Lower bounds from smaller clusters, for an exciton on a neutral donor with hole mass 1 and electron masses 10 and 1.5 in a plane

Four point charges move in a continuous plane, with H = Σ pᵢ²/2mᵢ + Σᵢ<ⱼ qᵢqⱼ/rᵢⱼ and ħ = 1. Particles 1 to 4 have charges +1, −1, −1, +1 and masses ∞, 10, 1.5, 1. E is the bottom of the spectrum. Labels such as 12 name groups of particles. Bound E by splitting H.

Bounds are rounded outwards (lower ones down, upper ones up). Gaps, and percentages of them, come from the printed numbers.

If H is split into pieces, E is at least the sum of their ground energies. An attraction −g/r with kinetic energy νk²/2, where the momentum k is conjugate to the separation, has the ground energy −2g²/ν. An isolated pair has ν = 1/mᵢ + 1/mⱼ:
attracting pairs | g | ν | energy alone
12 | 1 | 0.1 | −20
13 | 1 | 2/3 | −3
24 | 1 | 1.1 | −20/11
34 | 1 | 5/3 | −1.2

Drop the repulsions (14, 23) and divide each particle's kinetic energy equally among its attractions. Rounded down, the pairs get ν₁₂ = 0.05; ν₁₃ = 1/3; ν₂₄ = 0.55; ν₃₄ = 5/6, so E ≥ −2[1/0.05 + 1/(1/3) + 1/0.55 + 1/(5/6)] ≥ −52.037. Better, particle 2 gives all to 12; 3 gives 0.83 to 13 and 0.17 to 34; 4 gives 0.56 to 24 and 0.44 to 34. Then ν₁₂ = 0.1; ν₁₃ = ν₃₄ = 0.5533; ν₂₄ = 0.56, and E ≥ −2[1/0.1 + 2 × 1/0.5533 + 1/0.56] ≥ −30.801.

Any combination Σcₙpₙ with cⱼ − cᵢ = 1 (and c₁ = 0) is conjugate to the separation of i and j. A semidefinite program picks
k₁₂ = p₂ + 0.02p₃ + 0.12p₄, ν₁₂ = 0.0991
k₁₃ = p₃ + 0.19p₄, ν₁₃ = 0.542
k₂₄ = −0.02p₂ + 0.12p₃ + 0.98p₄, ν₂₄ = 0.682
k₃₄ = −0.37p₃ + 0.63p₄, ν₃₄ = 0.799
To three decimals, Σνk² is 0.099p₂² + 0.661p₃² + 0.993p₄² + 0.001p₂·p₃ − 0.003p₂·p₄ − 0.006p₃·p₄, and twice the kinetic energy is 0.1p₂² + 0.667p₃² + p₄². Unrounded, the latter minus the former is positive semidefinite. So E ≥ −2[1/0.0991 + 1/0.542 + 1/0.682 + 1/0.799] ≥ −29.308.

A triple can also keep part of a repulsion. Each takes a positive part of the kinetic form, which fixes its three ν (rounded here, with their shares of the isolated values; the rest of each is spent in triples that lack that pair). Its energy is at least inf (hφ)/φ for its Hamiltonian h and any φ > 0 (Barta). Here log φ is a polynomial of 255 terms in compactified distances, and Bernstein expansions verify the infimum. With optimized shares:
123: potential −0.48/r₁₂ − 0.97/r₁₃ + 0.96/r₂₃, with ν₁₂ = 0.04800 (48%), ν₁₃ = 0.23395 (35%), ν₂₃ = 0.22734 (30%). Its pair 12 alone would have −9.600, and the triple is above −9.6478.
124: potential −0.52/r₁₂ − 0.96/r₂₄ + 0.96/r₁₄, with ν₁₂ = 0.05200 (52%), ν₂₄ = 0.25322 (23%), ν₁₄ = 0.14662 (15%). Its pair 12 alone would have −10.40, and the triple is above −10.4397.
134: potential −0.03/r₁₃ − 0.43/r₃₄ + 0.04/r₁₄, with ν₁₃ = 0.1478 (22%), ν₃₄ = 0.7167 (43%), ν₁₄ = 0.2293 (23%). Its pair 34 alone would have −0.5160, and the triple is above −0.5169.
234: potential −0.04/r₂₄ − 0.57/r₃₄ + 0.04/r₂₃, with ν₂₄ = 0.3901 (35%), ν₃₄ = 0.9500 (57%), ν₂₃ = 0.1383 (18%). Its pair 34 alone would have −0.6840, and the triple is above −0.6880.
So E ≥ −9.6478 − 10.4397 − 0.5169 − 0.6880 ≥ −21.293.

From above, the separately calculated fragments 12 + 34 give E ≤ −21.200, which 200 correlated Gaussians don't improve. Relative to that energy:
pieces | E ≥ | gap | seconds
pairs, equal shares | −52.037 | 145% | –
pairs, tuned shares | −30.801 | 45% | –
pairs, mixed momenta | −29.308 | 38% | 0.04
triples | −21.293 | 0.44% | 100
Thus −21.293 ≤ E ≤ −21.200, from the row for triples. Triples close 99% of the gap that pairs leave.

The rest is uncertified. The triples' own trial energies add up to −21.200, so all of their gap could come from bounding them, and not from the splitting. With the repulsions dropped, the best triples would give about −28.7. The last column is the loss, relative to |E|, of the best splitting without that triple and its copies.
triple | loss without it
123 | 11%
124 | 7.9%
134 | under 0.5%
234 | under 0.5%